6 to 54 fermions held together by springs and a Gaussian core in two dimensions

N identical fermions move in the two-dimensional continuum at zero total momentum, with H = Σpᵢ²/2m + Σv(rᵢⱼ) over all pairs and v(r) = r² + 8 exp(−(r/0.5)²). Units are ħ = m = 1. They have four spin states. Bound the bottom E of the spectrum when these hold 2 + 2 + 1 + 1, 6 + 2 + 2 + 1, 4 + 3 + 3 + 2 or 21 + 20 + 11 + 2 particles.

Bounds are rounded outwards (lower ones down, upper ones up). Gaps come from the printed numbers.

Pairs. At zero total momentum H is the sum over pairs of ap² + v with a = 2/N (Hall–Post), so an even pair is above that operator's lowest even level, and an odd pair above its lowest odd one. Even pairs outnumber odd ones by at most Σ(column − row) over the Young diagram whose columns are the spin populations.
Stars. H is also half the sum, over each choice of a central particle, of the others moving independently around it in ap² + v with a = 1/(N − 1) (Lévy-Leblond). They must fill its levels by Pauli's rule. Let Fₙ be the sum of the lowest n states; labels such as 1p count the levels within a partial wave. A spin state with n particles then contributes [(N − n)Fₙ + nFₙ₋₁]/2.
Upper bounds come from determinants of oscillator orbitals, the lowest being exp(−r²/2s), filled in the order x, y, xx, xy, …. With Q quanta, their internal kinetic energy is (Q + (N − 1))/2s, and their potential energy is a sum of Talmi integrals Iₖ, the means of v in the densities r²ᵏ exp(−r²/2s). As v is convex in r², any tangent α + λr² lies below it, and that solvable problem bounds E from the same side (envelope theory).

N = 2 + 2 + 1 + 1. At a = 1/3 the even and odd levels are at least 2.378 and 2.786. The diagram gives 5, so at least 5 of the 15 pairs are odd, and E ≥ 10 × 2.378 + 5 × 2.786 ≥ 37.71. At a = 1/5 the lowest states are at or above 2.135 (1s) and 2.374 (1p ×2), so E ≥ 4 F₂ + 7 F₁ = 4 × 4.509 + 7 × 2.135 ≥ 32.98. The determinant has Q = 2 and ⟨H⟩ = 3.5/s + (39/4)I₀ + (9/2)I₁ + (3/4)I₂. At s = 0.512, I₀, I₁, … ≈ 2.594, 2.356, 3.132, so ⟨H⟩ ≈ 6.84 + 38.24 and E ≤ 45.08. The tangent at r = 1.04 has α ≈ 0.5631 and λ ≈ 0.5771, so E ≥ 15α + 7√(12λ) ≥ 26.86.

N = 6 + 2 + 2 + 1. At a = 2/11 the even and odd levels are at least 2.094 and 2.310. The diagram gives −8, so on average at least 31.5 of the 55 pairs are odd, and E ≥ 23.5 × 2.094 + 31.5 × 2.310 ≥ 121.9. At a = 1/10 the lowest states are at or above 1.868 (1s), 1.983 (1p ×2), 2.292 (1d ×2) and 2.737 (1f ×2), so E ≥ 2.5 F₆ + 3 F₅ + 9 F₂ + 7 F₁ = 2.5 × 13.155 + 3 × 10.418 + 9 × 3.851 + 7 × 1.868 ≥ 111.8. The determinant has Q = 10 and ⟨H⟩ = 10/s + (79/4)I₀ + (55/2)I₁ − (17/4)I₂ + 12I₃. At s = 0.361, I₀, I₁, … ≈ 2.780, 1.973, 2.302, 2.923, so ⟨H⟩ ≈ 27.7 + 134.5 and E ≤ 162.2. The tangent at r = 1.05 has α ≈ 0.5261 and λ ≈ 0.6110, so E ≥ 55α + 20√(22λ) ≥ 102.2.

N = 4 + 3 + 3 + 2. At a = 1/6 the even and odd levels are at least 2.058 and 2.255. The diagram gives 2, so at least 32 of the 66 pairs are odd, and E ≥ 34 × 2.058 + 32 × 2.255 ≥ 142.1. At a = 1/11 the lowest states are at or above 1.836 (1s), 1.940 (1p ×2) and 2.224 (1d ×2), so E ≥ 4 F₄ + 11 F₃ + 8 F₂ + F₁ = 4 × 7.940 + 11 × 5.716 + 8 × 3.776 + 1 × 1.836 ≥ 126.6. The determinant has Q = 9 and ⟨H⟩ = 10/s + (453/16)I₀ + (429/16)I₁ + (87/16)I₂ + (87/16)I₃. At s = 0.378, I₀, I₁, … ≈ 2.744, 2.006, 2.391, 3.055, so ⟨H⟩ ≈ 26.5 + 161.1 and E ≤ 187.6. The tangent at r = 1.02 has α ≈ 0.6434 and λ ≈ 0.5014, so E ≥ 66α + 20√(24λ) ≥ 111.8.

N = 21 + 20 + 11 + 2. At a = 1/27 the even and odd levels are at least 1.591 and 1.633. The diagram gives −408, so on average at least 919.5 of the 1431 pairs are odd, and E ≥ 511.5 × 1.591 + 919.5 × 1.633 ≥ 2315. At a = 1/53 the lowest states are at or above 1.461 (1s), 1.482 (1p ×2), 1.546 (1d ×2), 1.648 (1f ×2), 1.784 (1g ×2), 1.951 (1h ×2), 2.117 (2s), 2.138 (2p ×2), 2.142 (1i ×2), 2.199 (2d ×2), 2.298 (2f ×2) and 2.354 (1k ×2), so E ≥ 16.5 F₂₁ + 27.5 F₂₀ + 10 F₁₉ + 21.5 F₁₁ + 5.5 F₁₀ + 26 F₂ + F₁ = 16.5 × 40.308 + 27.5 × 37.954 + 10 × 35.656 + 21.5 × 18.283 + 5.5 × 16.332 + 26 × 2.943 + 1 × 1.461 ≥ 2626. The determinant has Q = 160 and ⟨H⟩ = 106.5/s + ⟨V⟩. At s = 0.174, ⟨H⟩ ≈ 612 + 3508 and E ≤ 4120. The tangent at r = 1.03 has α ≈ 0.6022 and λ ≈ 0.5406, so E ≥ 1431α + 213√(108λ) ≥ 2489.

Summary. The first bound puts every pair in the even level. The gap is between the best lower bound and the upper one, relative to the trial state's kinetic energy.
N | no Pauli rule | parity | stars | envelope | upper bound | gap
2 + 2 + 1 + 1 | 35.67 | 37.71 | 32.98 | 26.86 | 45.08 | 108% (parity)
6 + 2 + 2 + 1 | 115.1 | 121.9 | 111.8 | 102.2 | 162.2 | 145% (parity)
4 + 3 + 3 + 2 | 135.8 | 142.1 | 126.6 | 111.8 | 187.6 | 172% (parity)
21 + 20 + 11 + 2 | 2276 | 2315 | 2626 | 2489 | 4120 | 244% (stars)